Flux 0 or π in the Hubbard model on a chain with triangles and four sites per cell

Spin-½ electrons move on an infinite one-dimensional lattice with sites A, B, C and D in each cell. Each cell's bonds, with the far end's cell offset in brackets, are of three types:
  α: A–B, A–D
  β: B–D
  γ: C–D, B–C(1)
Coordination numbers are 2 for A and C, and 3 for B and D.

  H = −Σ_bonds t T_ij + Σ_sites U d_i,

with T_ij = Σ_σ (c†_iσ c_jσ + h.c.), n_i = n_i↑ + n_i↓ and d_i = n_i↑ n_i↓. Here t = 1 and U = 8. In a second model t has the opposite sign on A–D, in every cell. Which has the lower ground-state energy per site e, at n = 1/4, 1/2, 1, 5/4 and 3/2 electrons per site?

Bounds are rounded outwards (lower ones down, upper ones up), and a tiny safety margin can shift even round values. Gaps come from the printed numbers.

Only the product of signs around a ring matters. The mean diagonal element of the k-th power of the matrix −t_ij sums closed walks of k steps. For k = 2 to 5 it is 2.5, −1.5, 10.5 and −12.5 in the first model, and 2.5, 1.5, 10.5 and 12.5 in the second, so rings of three sites tell them apart.

Lower bounds come from Anderson's argument. In a symmetry-averaged state equivalent terms have equal means, so one cell of H − μ Σ n_i has the same mean as any cluster operator h with the same total coefficient for each type of term. That mean is at least the lowest level of h over all particle numbers. The equivalent sites are B ~ D. In the second model the symmetries may change signs of c, so within a type a hopping on a reversed bond counts with a minus sign. The coefficients are optimized on the sites A0 B0 C0 D0, and then on A0 B0 D0 A1 B1 C1 D1, there with T_ij and S_i·S_j allowed on further pairs (S_i the spin at i), in 2 s a point. Sites are named by position, so B1 is site B of cell 1. Upper bounds are from matrix-product states of bond dimension up to 56. The gap between the two is given relative to the energy that the upper bound gains over uncorrelated sites, filled at random so as to minimize just the on-site terms.

For the first model at n = 1, with sites numbered from 1 as listed, the coefficients on four sites, at μ = 3.86, round to
  h = −0.43 T_12 − 1.57 T_14 − T_24 − 2 T_34 + 8 d_1 − 0.05 d_2 + 16.05 d_4 + 8 d_3 − 3.86 n_1 − 0.03 n_2 − 7.69 n_4 − 3.86 n_3.
With 0, 1, 2, … electrons the lowest levels are about 0.00, −9.07, −14.15, −17.211, −17.211, −17.212, −13.77, −8.50, 1.12. The proved minimum gives e ≥ [−17.2125 + 3.86 × 4]/4 ≥ −0.4432. A separate certificate, not shown, has less rounded coefficients, and its own minimum over all particle numbers gives −0.4427.

For the second, the coefficients on four sites, at μ = 4.14, round to
  h = −0.43 T_12 + 1.57 T_14 − T_24 − 2 T_34 + 8 d_1 − 0.05 d_2 + 16.05 d_4 + 8 d_3 − 4.14 n_1 + 0.07 n_2 − 8.35 n_4 − 4.14 n_3.
The levels are about 0.00, −9.61, −14.88, −18.323, −18.331, −18.340, −15.27, −10.20, −1.12. The proved minimum gives e ≥ [−18.3399 + 4.14 × 4]/4 ≥ −0.4450. A separate certificate with less rounded coefficients gives −0.4427.

The table's other lower bounds, including all those on 7 sites, come from separate certificates that are not shown. Unless stated otherwise, what follows uses the better lower bound in each row.
n | model | lower bound, 4 sites | lower bound, 7 sites | upper bound | uncorrelated sites | gap
1/4 | first | −0.6404 | −0.6011 | −0.5869 | 0 | 2.4%
1/4 | second | −0.5001 | −0.4571 | −0.4493 | 0 | 1.7%
1/2 | first | −1.0218 | −0.9204 | −0.9017 | 0 | 2.1%
1/2 | second | −0.7835 | −0.7425 | −0.7303 | 0 | 1.7%
1 | first | −0.4427 | −0.3537 | −0.3444 | 0 | 2.7%
1 | second | −0.4427 | −0.3537 | −0.3444 | 0 | 2.7%
5/4 | first | 1.1329 | 1.2512 | 1.2731 | 2.0000 | 3.0%
5/4 | second | 1.0928 | 1.1527 | 1.1742 | 2.0000 | 2.6%
3/2 | first | 3.2165 | 3.2576 | 3.2697 | 4.0000 | 1.7%
3/2 | second | 2.9782 | 3.0796 | 3.0983 | 4.0000 | 2.1%

The second energy minus the first lies, at
  n = 1/4: between −0.4571 + 0.5869 = 0.1298 and −0.4493 + 0.6011 = 0.1518, so the first model is lower.
  n = 1/2: between −0.7425 + 0.9017 = 0.1592 and −0.7303 + 0.9204 = 0.1901, so the first model is lower.
  n = 1: between −0.3537 + 0.3444 = −0.0093 and −0.3444 + 0.3537 = 0.0093, so these bounds do not decide. The energies are in fact equal: up to signs of c the second model reverses every t, and so does particle–hole conjugation.
  n = 5/4: between 1.1527 − 1.2731 = −0.1204 and 1.1742 − 1.2512 = −0.077, so the second model is lower.
  n = 3/2: between 3.0796 − 3.2697 = −0.1901 and 3.0983 − 3.2576 = −0.1593, so the second model is lower.
The 4-site bounds already decide n = 1/4, 1/2 and 3/2. By continuity the two energies cross between n = 1/2 and 5/4.